Density-matrix bounds for bromophosphaethyne (BrCP) as the C–Br bond stretches, (10e, 9o)

The model geometry is linear, with these bond lengths in Å: C–P 1.55; C–Br 1.78. From there C–Br is set to r = 1.5, 1.78, 2.1, 2.6, 3, 3.6 and 4.5 Å, the pieces moving rigidly. At each point H is the Coulomb Hamiltonian of 10 electrons in the 9 natural orbitals of a ¹A₁ CASSCF/def2-SVP solution, with 23 inner orbitals (12 a₁, 1 a₂, 5 b₁, 5 b₂) kept full. This finite model is defined by its integrals in double precision, and its lower bounds say nothing about the continuum.

Orbitals at 1.78 Å (C2v labels; main atomic weights):
1 (a₁): mainly s (σ); P 3s 79%
2 (a₁): σ(C–P, C–Br); C 2p 43%, P 3p 30%
3 (a₁): σ(C–P, C–Br); C 2s 43%, Br 4p 30%
4 (b₁), 5 (b₂): π(C–P); C 2p 50%, P 3p 49%
6 (b₁), 7 (b₂): π*(C–P); P 3p 49%, C 2p 47%
8 (a₁): σ*(C–P, C–Br); C 2s 41%, Br 4p 29%
9 (a₁): σ*(C–P, C–Br); C 2p 40%, P 3p 26%, Br 4p 15%

E(r) is H's lowest singlet eigenvalue, in millihartree (mEh) from −2950.495 hartree. The correlation energy will mean its depth below the restricted Hartree–Fock solution of H that is reached from Φ, the closed-shell determinant of these orbitals with most weight in that state. How do the lower bounds hold up along this path, and do MP2 or coupled cluster fall below them?

Energy bounds are rounded outwards (lower ones down, upper ones up), and MP2, CCSD and CCSD(T) energies towards E. The bounds' gaps, and the percentages that follow, come from the printed numbers.

⟨H⟩ is linear in the one- and two-electron density matrices (the moments), so its minimum under conditions that every state obeys is a lower bound, here certified in interval arithmetic. The minimizing moments are called the optimum. With annihilators a, occupations n = a†a and their total N, ⟨B†B⟩ ≥ 0 for any linear combination B of monomials aa (D), a†a† (Q) or a†a (G). For aaa (T1) or a†aa (T2), the three-electron terms cancel in ⟨B†B + BB†⟩ ≥ 0. The moments are spin-invariant, and obey the sum rules ⟨X(N − 10)⟩ = ⟨XS_z⟩ = 0 for X = 1 or a†a.

Full CI gives the trial state Ψ (¹A₁), which is numerically exact, so the gaps below are the lower bounds' own slack.
r | natural occupations | weight of Φ | correlation energy | E ≤
1.5 Å | 1.99 1.99 1.97 1.93 1.93 0.07 0.07 0.03 0.01 | 0.91 | 121 | −42.009
1.78 Å | 1.99 1.97 1.97 1.92 1.92 0.08 0.08 0.03 0.02 | 0.90 | 135 | −134.679
2.1 Å | 1.99 1.97 1.94 1.92 1.92 0.09 0.09 0.07 0.02 | 0.87 | 151 | −119.416
2.6 Å | 1.99 1.96 1.91 1.91 1.79 0.22 0.10 0.10 0.02 | 0.80 | 182 | −63.24
3 Å | 1.99 1.96 1.90 1.90 1.57 0.44 0.11 0.11 0.02 | 0.69 | 215 | −35.88
3.6 Å | 1.99 1.96 1.90 1.90 1.26 0.75 0.11 0.11 0.02 | 0.54 | 265 | −21.80
4.5 Å | 1.99 1.96 1.89 1.89 1.06 0.95 0.11 0.11 0.02 | 0.45 | 310 | −19.06

Lower bounds, with each gap as a share of the correlation energy:
r | DQ | DQG | DQG+T1 | DQG+T1+T2
1.5 Å | −793 (621%) | −56.90 (12%) | −48.73 (5.6%) | −42.856 (0.70%)
1.78 Å | −1082 (702%) | −153.83 (14%) | −143.17 (6.3%) | −135.798 (0.83%)
2.1 Å | −1277 (767%) | −143.3 (16%) | −130.20 (7.1%) | −120.914 (0.99%)
2.6 Å | −1367 (716%) | −94.7 (17%) | −77.82 (8.0%) | −65.37 (1.2%)
3 Å | −1387 (628%) | −71.5 (17%) | −52.44 (7.7%) | −38.36 (1.2%)
3.6 Å | −1398 (519%) | −58.3 (14%) | −38.93 (6.5%) | −24.44 (1.0%)
4.5 Å | −1402 (446%) | −54.9 (12%) | −36.01 (5.5%) | −21.73 (0.86%)
mean seconds | 0.4 | 0.7 | 1.5 | 10

Next is the DQG optimum, uncertified. An eigenvalue is the least value of a condition's mean square over B with coefficients of norm 1 (– if above −10⁻⁵). At 3.6 Å and 4.5 Å another singlet is so close that the optimum may resemble a mixture of states.
r | DQG gap | largest difference from Ψ's occupations | T1 eigenvalue | T2 eigenvalue | gap closed by T1
1.5 Å | 14.891 | 0.014 | −0.0087 | −0.012 | 55%
1.78 Å | 19.151 | 0.017 | −0.011 | −0.016 | 56%
2.1 Å | 23.884 | 0.019 | −0.014 | −0.021 | 55%
2.6 Å | 31.46 | 0.068 | −0.024 | −0.029 | 54%
3 Å | 35.62 | 0.086 | −0.035 | −0.036 | 54%
3.6 Å | 36.5 | 0.065 | −0.039 | −0.040 | 53%
4.5 Å | 35.84 | 0.070 | −0.037 | −0.040 | 53%

At 1.78 Å, Ψ has the leading weights |222220000⟩ 0.898, |222111100⟩ 0.020, |222022000⟩ 0.018 (digits are occupations of that point's natural orbitals, in order). The DQG optimum violates T2, for example on orbitals 3 [σ(C–P, C–Br)], 4 [π(C–P)], 6 [π*(C–P)] and 8 [σ*(C–P, C–Br)]. Take B₁ = a†₄↓a₆↑a₃↑ and B₂ = a†₃↓a₈↑a₃↑ (braces are anticommutators).
rounded mean of | Ψ | DQG
{B₁†, B₁} = n₃↑(1−n₄↓)n₆↑ + (1−n₃↑)n₄↓(1−n₆↑) = n₄↓ − n₃↑n₄↓ + n₃↑n₆↑ − n₄↓n₆↑ | 0.0319 | 0.0329
{B₂†, B₂} = n₃↑(1−n₃↓)n₈↑ + (1−n₃↑)n₃↓(1−n₈↑) | 0.0049 | 0.0000
{B₁†, B₂} = −[n₃↑ + (1−n₃↑)]a†₃↓a†₆↑a₈↑a₄↓ = −a†₃↓a†₆↑a₈↑a₄↓ | −0.0063 | −0.0092
In the last column B₂ has a mean square of about zero, which by Cauchy–Schwarz leaves no room for such a cross term. For B = B₁ + 3B₂, ⟨B†B + BB†⟩ = 0.0329 + 9×0.0000 − 6×0.0092 = −0.0223, against 0.0382 in Ψ. Alone, this 2×2 block gives E ≥ −153.73, closing 0.5% of the gap.

That optimum also violates T1, for example on orbitals 3 [σ(C–P, C–Br)], 4 [π(C–P)] and 6 [π*(C–P)]. Take B₁ = a₄↑a₃↓a₃↑ and B₂ = a₆↓a₆↑a₄↑.
rounded mean of | Ψ | DQG
{B₁†, B₁} = n₃↑n₃↓n₄↑ + (1−n₃↑)(1−n₃↓)(1−n₄↑) = 1 − n₃↑ − n₃↓ − n₄↑ + n₃↑n₃↓ + n₃↑n₄↑ + n₃↓n₄↑ | 0.9424 | 0.9465
{B₂†, B₂} = n₄↑n₆↑n₆↓ + (1−n₄↑)(1−n₆↑)(1−n₆↓) | 0.0032 | 0.0034
{B₁†, B₂} = [n₄↑ + (1−n₄↑)]a†₃↑a†₃↓a₆↓a₆↑ = a†₃↑a†₃↓a₆↓a₆↑ | −0.0295 | −0.0736
In the last column the cross term's size exceeds the Cauchy–Schwarz limit √(0.9465×0.0034) = 0.0567. For B = B₁ + 10B₂, ⟨B†B + BB†⟩ = 0.9465 + 100×0.0034 − 20×0.0736 = −0.1855, against 0.6724 in Ψ. Alone, this 2×2 block gains next to nothing.

At 3.6 Å, where the DQG gap is largest in mEh, Ψ has the leading weights |222220000⟩ 0.544, |222202000⟩ 0.317, |221120110⟩ 0.014. The DQG optimum violates T1, for example on orbitals 3 [π(C–P)] and 7 [π*(C–P)]. For B = a₇↑a₃↓a₃↑, {B†, B} = n₃↑n₃↓n₇↑ + (1−n₃↑)(1−n₃↓)(1−n₇↑) = 1 − n₃↑ − n₃↓ − n₇↑ + n₃↑n₃↓ + n₃↑n₇↑ + n₃↓n₇↑ has the mean 0.004 in Ψ, but −0.017 in that optimum. Alone, this inequality gives E ≥ −57.8, closing 1.4% of the gap.

That optimum also violates T2, for example on orbitals 3 [π(C–P)], 5 [σ(C–Br)] and 6 [σ*(C–Br)]. For B = a†₃↓a₆↑a₅↑, {B†, B} = (1−n₃↓)n₅↑n₆↑ + n₃↓(1−n₅↑)(1−n₆↑) = n₃↓ − n₃↓n₅↑ − n₃↓n₆↑ + n₅↑n₆↑ has the mean 0.010 in Ψ, but −0.010 in that optimum. Alone, this inequality gives E ≥ −58.1, closing 0.5% of the gap.

At 4.5 Å, Ψ has the leading weights |222220000⟩ 0.452, |222202000⟩ 0.401, |222111010⟩ 0.015. The DQG optimum violates T1, for example on orbitals 3 [π(C–P)] and 7 [π*(C–P)]. For B = a₇↑a₃↓a₃↑, {B†, B} = n₃↑n₃↓n₇↑ + (1−n₃↑)(1−n₃↓)(1−n₇↑) = 1 − n₃↑ − n₃↓ − n₇↑ + n₃↑n₃↓ + n₃↑n₇↑ + n₃↓n₇↑ has the mean 0.004 in Ψ, but −0.017 in that optimum. Alone, this inequality, the better of two tried, gives E ≥ −54.4, closing 1.4% of the gap.

MP2, CCSD (iterated from the CISD amplitudes) and CCSD(T) are floating-point values for the same H, on the restricted Hartree–Fock solution that Φ relaxes to. A value below a lower bound is marked with the first rung that shows it. Unmarked values lie above E.
r | HOMO–LUMO gap (hartree) | MP2 | CCSD | CCSD(T)
1.5 Å | 0.59 | −38.6 | −39.7 | −40.61
1.78 Å | 0.58 | −130.0 | −131.9 | −133.00
2.1 Å | 0.52 | −111.5 | −116.0 | −117.45
2.6 Å | 0.37 | −44.0 | −58.0 | −61.2
3 Å | 0.29 | −2.7 | −28.7 | −35.10
3.6 Å | 0.20 | 24.8 | −12.4 | −26.7 < DQG+T1+T2
4.5 Å | 0.13 | 9.2 | −8.4 | −33.0 < DQG+T1+T2
CCSD(T) is below this H's exact energy at 3.6 Å and 4.5 Å, at 4.5 Å by at least −21.73 − (−33.0) = 11.27 mEh (3.6% of the correlation energy).

One point's lower bound and another's upper bound enclose E(4.5 Å) − E(1.78 Å), which the trial energies put at 115.619.
conditions | at least | at most | width over that
DQG | −54.9 − (−134.679) = 79.779 | −19.06 − (−153.83) = 134.77 | 48%
DQG+T1 | −36.01 − (−134.679) = 98.669 | −19.06 − (−143.17) = 124.11 | 22%
DQG+T1+T2 | −21.73 − (−134.679) = 112.949 | −19.06 − (−135.798) = 116.738 | 3.3%
DQG+T1 proves that 1.78 Å is the lowest of these points in this orbital space, whereas DQG cannot rule out 2.1 Å.